Enclosing the natural occupation numbers of triplet AlSi⁺

AlSi⁺ has a bond of 2.82 Å, with z pointing from Al to Si. Ĥ is the Coulomb Hamiltonian of 6 electrons (20 more are frozen) in 8 orbitals: 7σ² 8σ² 9σ¹ 3π¹ of Hartree–Fock (ROHF) in cc-pVTZ, and the 4 virtual combinations closest to the STO-3G space. Its rounded integrals define a finite-basis problem, not the continuum one. Energies are in mEh, with totals counted from E(ROHF) = −530.544 Eh. The spin-averaged Fock levels are 7σ −777 (86% on Si), 8σ −598 (83% on Al), 9σ −335 (71% on Si), 3π −315/−86, 4π 30/32 and 10σ 114 (72% on Al). Percentages are uncertified weights of orbitals on atoms and, below, of vectors in excitations i → a of the ROHF determinant (only the largest are listed).

ψ is the lowest of 384 ³B₂ states (in C₂v), and n₁ ≥ … ≥ n₈ are the eigenvalues of its spin-summed one-electron density matrix. Given sharp floors L under its energy and β under the next level, bound them from the energies E and occupations of trial states φ: configuration interaction truncated by excitation rank. Bounds are rounded outwards. Widths are taken from the printed bounds; other table entries, intermediate steps and diagnostics use unrounded values.

As an exception, sums of occupations come from their rounded bounds. The margin (±) from Weyl's inequality is rounded up.

The second ³B₂ level (77% 8σ → 9σ), rounded down, is β = 110. A verified Cholesky factorization of Ĥ − β plus a rank-one term proves that only ψ lies below it (this step needs the whole matrix, and is not timed below). A converged Temple bound gives L ≈ −44.8854. By Eckart, the angle between φ and ψ has sin²θ ≤ (E − L)/(β − L). Half of any orbital's occupation is a probability, sin²α, and no measurement separates two states by more than their angle, so α moves by at most θ. By min–max this holds for each n_k.

CISD lies 1.2482 above L, so θ ≤ arcsin √(1.2482/154.885) ≈ 0.08990. Its n₅ = 0.0311 has α = 0.1250, so ψ's lies between 2 sin²(0.1250 − θ) and 2 sin²(0.1250 + θ), in [0.002, 0.091]. Its n₂ = 1.9357 has α = 1.3906, so ψ's lies between 2 sin²(1.3906 − θ) and 2 sin²(1.3906 + θ), in [1.857, 1.984]. Weyl's inequality with the trace distance gives only n₅ = 0.0311 ± 0.180, which does not even prove it positive. The last column divides by the uncertified true n₅ = 0.0350.
φ | dimension | ms to find φ | E − L | θ ≤ | true θ (uncertified) | n₂ of φ | of ψ | n₅ of φ | of ψ | width/n₅
ROHF | 1 | <0.1 | 44.9 | 0.569 | 0.25 | 2 | [1.420, 2] | 0 | [0, 0.580] | 17
CIS | 11 | 0.2 | 38.9 | 0.526 | 0.23 | 1.9879 | [1.356, 2] | 0.0125 | [0, 0.646] | 18
CISD | 81 | 0.5 | 1.25 | 0.0899 | 0.032 | 1.9357 | [1.857, 1.984] | 0.0311 | [0.002, 0.091] | 2.5
CISDT | 221 | 2 | 0.793 | 0.0717 | 0.024 | 1.9340 | [1.873, 1.976] | 0.0321 | [0.006, 0.078] | 2.1
CISDTQ | 349 | 5 | 0.00205 | 0.00364 | 0.0010 | 1.9312 | [1.9284, 1.9339] | 0.0350 | [0.0330, 0.0370] | 0.11
CISDTQ5 | 383 | 7 | 0.000328 | 0.00146 | 0.00038 | 1.9312 | [1.9300, 1.9323] | 0.0350 | [0.0342, 0.0358] | 0.046

With CISDTQ5's θ ≤ 0.00146:
occupation | φ's natural orbital | in φ | α | in ψ
n₁ | 100% 7σ | 1.9645 | 1.4372 | [1.9637, 1.9653]
n₂ | 100% 8σ | 1.9312 | 1.3842 | [1.9300, 1.9323]
n₃ | 100% 9σ | 1.0000 | 0.7854 | [0.9971, 1.0030]
n₄ | 100% 3π | 0.9989 | 0.7848 | [0.9959, 1.0018]
n₅ | 99% 3π | 0.0350 | 0.1326 | [0.0342, 0.0358]
n₆ | 100% 4π | 0.0250 | 0.1120 | [0.0243, 0.0257]
n₇ | 99% 4π | 0.0237 | 0.1092 | [0.0231, 0.0244]
n₈ | 100% 10σ | 0.0217 | 0.1043 | [0.0210, 0.0223]

The weak occupations, from n₅ on, add up to [0.1026, 0.1082], while 6 less the others gives [0.097, 0.114]. Between 0.02 and 1.98, a common rule for choosing active orbitals, lie n₁ to n₈, and provably no others. Lowering L by 0.1 would widen n₅ to [0.022, 0.050], by 1 to [0.005, 0.090] and by 10 to [0, 0.278].

Varying Al–Si, with new orbitals, CISDTQ5 gives:
Al–Si | E − L | β − L | θ ≤ | n₂ of φ | of ψ | n₅ of φ | of ψ
2.50 Å | 0.000504 | 140 | 0.00191 | 1.9337 (8σ) | [1.9322, 1.9351] | 0.0375 (3π) | [0.0365, 0.0386]
2.82 Å | 0.000328 | 155 | 0.00146 | 1.9312 (8σ) | [1.9300, 1.9323] | 0.0350 (3π) | [0.0342, 0.0358]
3.30 Å | 0.000113 | 184 | 0.000784 | 1.9293 (8σ) | [1.9286, 1.9299] | 0.0339 (3π) | [0.03346, 0.03428]